Magnetization steps of spins 1 on a Möbius ladder with 5 rungs

All 10 sites have spin s = 1. H = Σ J Sᵢ·Sⱼ over 15 bonds:
J = 1 on 1–2, 1–6, 1–10, 2–3, 2–7, 3–4, 3–8, 4–5, 4–9, 5–6, 5–10, 6–7, 7–8, 8–9, 9–10
Bound the lowest energy E(S) of each total spin. With M the total Sᶻ, which M are provably the ground state's in H − hM?

Bounds on E(S) are rounded outwards (lower ones down, upper ones up). Gaps, steps and percentages come from the printed numbers.

The polarized state has E(10) = 15×1 = 15. A magnon Σ uᵢS⁻ᵢ lowers this by ε if εuᵢ = Σⱼ J sⱼ(uᵢ − uⱼ). Here Σⱼ J sⱼ is 3 on every site, which leads to ε(ε − 6)(ε² − 5ε + 5)²(ε² − 7ε + 11)² = 0. The largest ε is 6. With each spin split into 2s spins 1/2, magnons are bosons whose hard cores and SᶻSᶻ repulsion (J > 0) only raise the energy, so E(10 − k) ≥ 15 − 6k, and ε is the saturation field. A mode with this ε has u = 1 on {1,3,5,7,9} and −1 on {2,4,6,8,10}.

For S = 3, split H − 3M into solvable pieces, whose minima add up to a lower bound. S(A) sums the spins on the sites A, and a ⊗ b → c gives the sizes of two spins and of their sum. M′ is a piece's own M:
  0.5 S₁·S₂ − 0.5M′ is least at 1 ⊗ 1 → 0: 0.5×(−2) − 0.5×0 = −1; likewise S₁·S₁₀, S₂·S₃, S₃·S₄, S₄·S₅, S₅·S₆, S₆·S₇, S₇·S₈, S₈·S₉ and S₉·S₁₀
  0.5 S(1,5)·S(6,10) − M′ is least at 2 ⊗ 2 → 1: 0.5×(−5) − 1×1 = −3.5; likewise S(1,7)·S(2,6), S(2,8)·S(3,7), S(3,9)·S(4,8) and S(4,10)·S(5,9)
Bonds in several pieces get their full J: 2×0.5 = 1 on 1–2, 1–6 (and bonds equivalent by symmetry). The pieces' fields total 2×1 + 2×0.5 = 3 on every site. The sum is −10×1 − 5×3.5 = −27.5, so at M = S, E(S) ≥ −27.5 + 3S.

A moment bound minimizes ⟨H⟩ requiring only ⟨O†O⟩ ≥ 0 for spin polynomials O of a given degree (at degree 3, scalars and vectors on connected sites), and that S² acts as S(S+1) in the moments used. From degree 2 it also uses two facts about a sector's lowest state: ⟨[H, Sᵢ·Sⱼ×Sₖ]⟩ = 0, and ⟨[O, [H, O]]⟩ ≥ 0 for O = Σ c Sᵢ·Sⱼ. At S = 3 the sizes are 5 (<0.1 s), 76 (0.1 s) and 356 (0.5 s) moments. Certified bounds on E(S), with the pieces retuned for each S:
S | multiplets | magnons ≥ | pieces ≥ | degree 1 ≥ | degree 2 ≥ | degree 3 ≥ | trial ≤
9 | 9 | 9.000 | 9.000 | −3.001 | 8.809 | 8.999 | 9.000
8 | 45 | 3.000 | 3.000 | −8.401 | 3.229 | 3.464 | 3.492
7 | 155 | −3.000 | −2.500 | −13.201 | −1.748 | −1.506 | −1.457
6 | 405 | −9.000 | −7.500 | −17.401 | −6.115 | −5.888 | −5.828
5 | 837 | −15.000 | −12.500 | −21.001 | −9.868 | −9.670 | −9.606
4 | 1398 | −21.000 | −15.500 | −24.001 | −13.001 | −12.843 | −12.780
3 | 1890 | −27.000 | −18.500 | −26.401 | −15.513 | −15.393 | −15.334
2 | 2025 | −33.000 | −20.000 | −28.201 | −17.401 | −17.308 | −17.259
1 | 1585 | −39.000 | −20.000 | −29.401 | −18.659 | −18.579 | −18.546
0 | 603 | −45.000 | −20.000 | −30.001 | −19.280 | −19.205 | −19.191

Relative to the spectrum's width, about 15 + 19.191 = 34.191, the worst gaps to the trial energies are 75% for magnons (at S = 0), 9.3% for pieces (at S = 3), 35% for degree 1 (at S = 9), 0.85% for degree 2 (at S = 7) and 0.19% for degree 3 (at S = 5).

M = S is lowest wherever its trial energy − hS is below the lower bound − hS′ of every other spin S′. That proves these steps below saturation:
  M = 0 between h = 0 and −18.579 + 19.191 = 0.612
  M = 1 between h = −18.546 + 19.205 = 0.659 and −17.308 + 18.546 = 1.238
  M = 2 between h = −17.259 + 18.579 = 1.32 and −15.393 + 17.259 = 1.866
  M = 3 between h = −15.334 + 17.308 = 1.974 and −12.843 + 15.334 = 2.491
  M = 4 between h = −12.78 + 15.393 = 2.613 and −9.67 + 12.78 = 3.11
  M = 5 between h = −9.606 + 12.843 = 3.237 and −5.888 + 9.606 = 3.718
  M = 6 between h = −5.828 + 9.67 = 3.842 and −1.506 + 5.828 = 4.322
  M = 7 between h = −1.457 + 5.888 = 4.431 and 3.464 + 1.457 = 4.921
  M = 8 between h = 3.492 + 1.506 = 4.998 and 9 − 3.492 = 5.508
  M = 9 between h = 9 − 3.464 = 5.536 and 15 − 9 = 6
The widest of these, at M = 0, spans 10% of the saturation field. The graph is bipartite, so Lieb–Mattis gives S = 0 at h = 0 without any numerics.